Temple's bound by hand for the lowest Pᵉ level of charges −3, −2, +12 with masses 1, 2, ∞

Particles 1, 2 and 3 have charges −3, −2, +12 and masses 1, 2, ∞, and move in continuous space. With ħ = 1,
H = p₁²/2 + p₂²/4 − 36/r₁ − 24/r₂ + 6/r₁₂,
where r₁ and r₂ are measured from particle 3.
The Pᵉ sector has L = 1 and even parity. It has no s orbitals, so its continuum starts at E∞ = −162, the 2p energy of the pair (1, 3). Enclose its lowest level E₁ with a single exponential, relative to the binding energy B = E∞ − E₁.

Bounds are rounded outwards (lower ones down, upper ones up). Gaps and the final percentages come from the printed numbers.

The next level. Removing the positive term 6/r₁₂ lowers the first levels to −306 (2p2p), −226 (2p3p), −216 (3p2p) and −198 (2p4p). On 2p2p, 2p3p and 3p2p, r₁₂ has the matrix D ≈ [0.1770, −0.02538, −0.04162; −0.02538, 0.2998, −0.003714; −0.04162, −0.003714, 0.3657], and by Cauchy–Schwarz 1/r₁₂ is at least the operator that is D⁻¹ on them and 0 elsewhere (Bazley's projection). Adding 6D⁻¹ to their energies gives [−270.71, 3.04, 4.05; 3.04, −205.72, 0.55; 4.05, 0.55, −199.13], with eigenvalues −271.08, −205.66 and −198.82. 2p4p and the higher states stay put, so, rounding down, E₂ ≥ −205.7. With no level in between, (H − E₁)(H + 205.7) ≥ 0, which is Temple's E₁ ≥ ⟨H⟩ − σ²/(−205.7 − ⟨H⟩) for a state with ⟨H⟩ < −205.7 and variance σ².

An uncorrelated function. Take φ = A exp(−17r₁ − 23.5r₂), with wⱼ = xⱼ + iyⱼ, A = w₁z₂ − z₁w₂ and θᵢ the angle at particle i:
Hφ/φ = −282.5625 − 2/r₁ − 0.5/r₂ + 6/r₁₂.
Here ⟨1/r₁⟩ = 8.5, ⟨1/r₂⟩ = 11.75 and ⟨1/r₁₂⟩ ≈ 6.42594, so ⟨H⟩ ≈ −282.5625 − 17.0000 − 5.8750 + 38.5556 = −266.8819, which rounds up to −266.881. Also ⟨1/r₁₂²⟩ ≈ 51.3234, ⟨1/r₁²⟩ = 289/3, ⟨1/(r₁r₁₂)⟩ ≈ 62.7633, ⟨1/r₂²⟩ = 2209/12 and ⟨1/(r₂r₁₂)⟩ ≈ 81.3953. The covariances of 1/r₁, 1/r₂ and 1/r₁₂ are
[24.08, 0, 8.143; 0, 46.02, 5.891; 8.143, 5.891, 10.03].
Weighted by the coefficients in Hφ/φ, the diagonal gives 96 + 12 + 361 and the cross terms −231, so σ² ≈ 238. Subtracting 238/61.181 gives −270.78 ≤ E₁ ≤ −266.881.

A correlated function. Take φ = A exp(−18r₁ − 24r₂ + 1.3r₁₂):
Hφ/φ = −307.2675 + 2.1/r₁₂ + 23.4 cos θ₁ + 15.6 cos θ₂.
Here ⟨1/r₁₂⟩ ≈ 6.22511, ⟨cos θ₁⟩ ≈ 0.763901 and ⟨cos θ₂⟩ ≈ 0.572926, so ⟨H⟩ ≈ −307.26750 + 13.07273 + 17.87528 + 8.93765 = −267.38184, which rounds up to −267.3818. The covariances of 1/r₁₂, cos θ₁ and cos θ₂ are
[9.2436, −0.30615, −0.22961; −0.30615, 0.067770, −0.025512; −0.22961, −0.025512, 0.12794].
Weighted by the coefficients in Hφ/φ, the diagonal gives 40.76 + 37.11 + 31.14 and the cross terms −63.76, so σ² ≈ 45.25. Subtracting 45.25/61.6818 gives −268.116 ≤ E₁ ≤ −267.3818.

For scale, a separate calculation with 91 Hylleraas terms gives −267.657475 ≤ E₁ ≤ −267.657412, whose upper end gives B ≈ 106. These are several choices of exp(−αr₁ − βr₂ + γr₁₂), some tuned on a coarse grid:
choice | α, β, γ | E₁ ≤ | σ² | E₁ ≥ | gap/B
hydrogenic | 18, 24, 0 | −265.7353 | 392.314 | −272.28 | 0.062
tuned for ⟨H⟩ at γ = 0 | 16.5, 23, 0 | −267.086 | 245.3 | −271.09 | 0.038
tuned for Temple at γ = 0 | 17, 23.5, 0 | −266.881 | 238 | −270.78 | 0.037
tuned for ⟨H⟩ | 17.5, 23.5, 1.15 | −267.544 | 37.6 | −268.152 | 0.0057
tuned for Temple | 18, 24, 1.3 | −267.3818 | 45.25 | −268.116 | 0.0069
exact cusps | 18, 24, 2 | −267.206 | 114.1 | −269.062 | 0.018

One more term, ψ = (1 + t f) A exp(−18r₁ − 24r₂ + 1.3r₁₂), with t chosen for the lower bound:
f | t | E₁ ≤ | σ² | E₁ ≥ | gap/B
r₁₂² | −0.51 | −267.29667 | 47.7 | −268.072 | 0.0073
r₁r₂ cos θ₃ | 2.3 | −267.4334 | 31.73 | −267.948 | 0.0049
(r₁ − r₂)² | 0.54 | −267.414 | 41.9 | −268.093 | 0.0064
r₁ | 0.19 | −267.438 | 39.5 | −268.078 | 0.0060
r₂ | 0.2 | −267.424 | 41.6 | −268.098 | 0.0064
r₂² | 3.1 | −267.470 | 36.9 | −268.068 | 0.0056
The table leaves out f = r₁₂, r₁r₂ and (r₁₂ − r₂), each of which removes under 3% of the lower bound's error. For f = r₁r₂ cos θ₃, in Lehmann's form, E₁ ≥ −205.7 + ‖(H + 205.7)ψ‖²/⟨ψ|H + 205.7|ψ⟩ ≈ −205.7 − (3849.9 − 11.871t + 1.4069t²)/(61.682 − 0.045777t − 0.0089225t²), which at t = 2.3 is at least −267.948.

Measured from −267.657412, that function's upper bound is 0.21% of B higher and its lower bound 0.27% lower, against 36% without repulsion. Bazley's small matrix itself gives E₁ ≥ −271.1, which is 3.2% lower.